Lowest energy at 6 flux quanta per cell in a rectangular lattice with plane group p2gg

A spinless charge in the infinite plane has H = (−i∇ − A)² + V, with

V = 1.5 C₁ + 1.5 C₂
C₁ = sin 2x sin y
C₂ = cos 3x cos y

The coordinates are the phases bᵢ·r of the cell's reciprocal basis, so ∇² = ∂x² + 2∂y², with energies in units of ħ²b₁²/2m. Reciprocal vectors G = (h, j) have integer entries, and |G|² = h² + 2j². Lengths are in units of 1/b₁. The field B = curl A is uniform, and B times the cell's area is 2π × 6. Bound the bottom E₀ of the spectrum.

Bounds are rounded outwards (lower ones down, upper ones up) unless marked ≈, and the factors exp(−X/2) and √(1 − exp(−X)) below are rounded up. Percentages come from the printed numbers.

The cell's area is 4π²/√2, so B ≈ 1.3504745, and without V the Landau levels are (2n + 1)B. Term by term V ≥ −(1.5×1 + 1.5×1) = −3, and subdividing the cell proves V ≥ v = −2.03. Hence E₀ ≥ B + v ≥ −0.680. By the diamagnetic inequality, E₀ is also at least its value with no field, which plane waves put above −0.144. To mix the two, let K = (−i∇ − A)² ≥ B and write H = 0.7K + (0.3K + V). The bracket is at least the bottom of −0.3∇² + V, which plane waves put above −0.436. So E₀ ≥ 0.7B − 0.436 ≥ 0.509, better than either.

Let P project on the lowest Landau level. It turns a wave exp(iG·r) into exp(−X/2) times a unitary, with X = |G|²/2B. These are the waves of V and V²:

wave | G² | sum of coefficients' sizes ≤ | X | exp(−X/2) ≤
C₁ | 6 | 1 | 2.221 | 0.330
C₂ | 11 | 1 | 4.073 | 0.131
C₄ = sin x sin 2y | 9 | 1 | 3.3322 | 0.189
C₅ = cos 4x | 16 | 1 | 5.92 | 0.052
C₆ = cos 4x cos 2y | 24 | 1 | 8.89 | 0.012
C₇ = sin 5x sin 2y | 33 | 1 | 12.2 | 0.003
C₈ = cos 6x | 36 | 1 | 13.3 | 0.002
C₉ = cos 6x cos 2y | 44 | 1 | 16.3 | 0.001

So ‖PVP‖ ≤ 1.5×0.33 + 1.5×0.131 = 0.6915. Each wave leaks out of the level with amplitude √(1 − exp(−X)), so the squared coupling to higher levels is at most (1.5×0.945 + 1.5×0.992)² ≤ 8.45. It's also at most ‖PV²P‖, and
V² = 1.125 − 1.125 C₄ − 0.5625 C₅ + 0.5625 C₆ + 1.125 C₇ + 0.5625 C₈ + 0.5625 C₉
makes that at most 1.125 + 1.125×0.189 + 0.5625×0.052 + 0.5625×0.012 + 1.125×0.003 + 0.5625×0.002 + 0.5625×0.001 ≤ 1.38. The two blocks of H are at least B − 0.6915 ≥ 0.6589 and 3B + v ≥ 2.0214. The 2×2 matrix with that diagonal and squared coupling 1.38 gives E₀ ≥ −0.018, which is no improvement. From above, the level's Gaussian state damps each wave by exp(−X). Centred at (1/6, 3/2)π, where C₁ ≈ −0.866 and C₂ ≈ 0, it gives E₀ ≤ 1.210.

The unitaries for (1, 0) and (0, 1) commute up to exp(±2πi × 1/6), so they reduce to 6×6 clock and shift matrices, times phases exp(iθ₁) and exp(iθ₂). Now let P keep N levels. At each θ, Ritz's method gives an upper bound. Any E < (2N + 1)B + v is a lower one if no eigenvalue falls below it on subtracting [PV²P − (PVP)²]/[(2N + 1)B + v − E] (Schur). The best state's energy is stationary in θ, so a grid of half-spacing δ misses it by at most ½Σ|V(G)|(|h| + |j|)²δ² ≈ 18.8δ², an allowance that the lower bounds include.

N | (2N + 1)B + v | E₀ ≥ | E₀ ≤ | width/(B − E₀) | allowance for θ | time
1 | 2.02 | 0.371 | 0.966 | 122% | 0.016 | 0.2 s
2 | 4.72 | 0.740 | 0.954 | 44% | 0.0018 | 1.1 s
4 | 10.12 | 0.843 | 0.894 | 10% | 0.00020 | 2.2 s
8 | 20.93 | 0.8616 | 0.8644 | 0.57% | 2.2×10⁻⁵ | 6.5 s
14 | 37.13 | 0.862077 | 0.862136 | 0.012% | 2.2×10⁻⁵ | 22 s

So 0.862077 ≤ E₀ ≤ 0.862136, and the lattice lowers the energy by between 0.488338 and 0.488398. The lowest level's upper bound alone finds 79% of the proved 0.488338. At other fields:

flux quanta | B | E₀ | B − E₀
0 | 0 | [−0.144, −0.143] | [0.143, 0.144]
3 | 0.6752 | [0.393, 0.401] | [0.274, 0.283]
6 | 1.3504745 | [0.862077, 0.862136] | [0.488338, 0.488398]
12 | 2.7009 | [1.930, 1.931] | [0.769, 0.771]